Zero-energy scattering off a soft barrier

(a) In three dimensions H = −∇² + V (ħ²/2m = 1), with V = 6r for r < 1 and V = 0 beyond. The regular zero-energy solution with ℓ = 1 has the radial part r(1 − a/r³) outside. Enclose a.
(b) As in (a), with V = 6r² in place of 6r.

Bounds are rounded outwards (lower ones down, upper ones up). Gaps and percentages come from the rounded numbers as printed.

(a) Write that part as rf. Then f + Kf = 1, where K takes each rⁿ in Vf to ((n + 5)/3 − rⁿ⁺²)/((n + 2)(n + 5)). K is positive for the product (f, g) = (1/3)∫Vfg r⁴dr, and a = (1, (1 + K)⁻¹1). The Born terms are mₖ = (1, Kᵏ1).

m₀ = (1, 1) = 1/3. As K ≥ 0, a ≤ 1/3 < 0.33333334.

K1 = 2/3 − r³/3, so m₁ = (1, K1) = 2/9 − 2/27 = 4/27. Schwinger's a ≥ 2(1, g) − (g, (1 + K)g) with constant g gives a ≥ m₀²/(m₀ + m₁) = (1/3)²/(13/27) = 3/13 > 0.23076923.

m₂ = (K1, K1) = 4/27 − 8/81 + 1/54 = 11/162. The same step on m₀ − a = (1, K(1 + K)⁻¹1) gives a ≤ m₀ − m₁²/(m₁ + m₂) = 1/3 − (4/27)²/(35/162) = 73/315 < 0.23174604.

K²1 = 1/3 − 2r³/9 + r⁶/27, so m₃ = (K1, K²1) = 2/27 − 14/243 + 4/243 − 2/1215 = 38/1215. With g spanned by 1 and K1, the matrix of 1 + K is M = [[13/27, 35/162], [35/162, 241/2430]], and b = (m₀, m₁) gives a ≥ b·M⁻¹b = 3/13 + (−1/702)²/(47/21060) = 98/423 > 0.23167848.

m₄ = (K²1, K²1) = 1/27 − 8/243 + 1/81 − 8/3645 + 1/6561 = 473/32805. Now the matrix of K + K² is M = [[35/162, 241/2430], [241/2430, 1499/32805]], and b = (m₁, m₂) gives a ≤ m₀ − b·M⁻¹b = 1/3 − [32/315 + (−1/9450)²/(1921/11481750)] = 8011/34578 < 0.23167911.

So 0.23167848 ≤ a ≤ 0.23167911, a gap of 0.00027% of a itself. Numerically (uncertified) a ≈ 0.231679086. On the same scale the lower bounds 0.23076923 and 0.23167848 miss it by 0.39% and 0.00026%, and the upper bounds 0.33333334, 0.23174604 and 0.23167911 by 44%, 0.029% and under 0.0001%. The partial sums of the Born series Σ(−1)ᵏmₖ are 0.333, 0.185, 0.253, 0.222 and 0.236.

(b) m₀ = (1, 1) = 2/7. As K ≥ 0, a ≤ 2/7 < 0.2857143.

K1 = 1/2 − 3r⁴/14, so m₁ = (1, K1) = 1/7 − 3/77 = 8/77. Schwinger's a ≥ 2(1, g) − (g, (1 + K)g) with constant g gives a ≥ m₀²/(m₀ + m₁) = (2/7)²/(30/77) = 22/105 > 0.2095238.

m₂ = (K1, K1) = 1/14 − 3/77 + 3/490 = 104/2695. The same step on m₀ − a = (1, K(1 + K)⁻¹1) gives a ≤ m₀ − m₁²/(m₁ + m₂) = 2/7 − (8/77)²/(384/2695) = 97/462 < 0.2099568.

K²1 = 11/56 − 3r⁴/28 + 9r⁸/616, so m₃ = (K1, K²1) = 11/392 − 75/4312 + 87/21560 − 27/81928 = 736/51205. With g spanned by 1 and K1, the matrix of 1 + K is M = [[30/77, 384/2695], [384/2695, 2712/51205]], and b = (m₀, m₁) gives a ≥ b·M⁻¹b = 22/105 + (−8/13475)²/(696/814625) = 2210/10527 > 0.2099363.

So 0.2099363 ≤ a ≤ 0.2099568, a gap of 0.0098% of a itself. Numerically (uncertified) a ≈ 0.20993646. On the same scale the lower bounds 0.2095238 and 0.2099363 miss it by 0.20% and under 0.0001%, and the upper bounds 0.2857143 and 0.2099568 by 36% and 0.0097%. The partial sums of the Born series Σ(−1)ᵏmₖ are 0.286, 0.182, 0.220 and 0.206.